Pairing the squares of a quadratic Hamiltonian

A particle in the plane has coordinates x, y and momenta p, q, with [x, p] = [y, q] = i. Find the lowest energy E₀ of H = (p − 4y)² + (q − x)² + (3x + 3y)² + (2y − p)².

The product state's energy is rounded up. Percentages come from the rounded numbers as printed.

Number the squared operators in order, with [Lⱼ, Lₖ] = icⱼₖ. Then Lⱼ² + Lₖ² ≥ |cⱼₖ|, the difference being (Lⱼ ± iLₖ)†(Lⱼ ± iLₖ). The pairings give
  c₁₂ = 1 − 4 = −3 and c₃₄ = −3: H ≥ 6
  c₁₃ = −3 and c₄₂ = −1 + 2 = 1: H ≥ 4
  c₁₄ = 0 and c₂₃ = −3: H ≥ 3

Rotating L₂, L₃ and L₄ keeps H, and turns the first pairing's bound into n·(e ± b) for any unit vector n, where e and b are the two columns above. A rotation of all four makes two pairs that commute with each other, so the best n is sharp. Here e + b = (−6, −2, −3) and e − b = (0, −4, 3), with squared lengths 49 and 25. So E₀ = 7.

With symmetrized products, H = 10x² + 18xy − 2xq + 29y² − 12yp + 2p² + q². The best centred product state has √(10·2) + √(29·1) = 2√5 + √29 < 9.858, which is 41% too high, while the best plain pairing, 6, is 14% too low.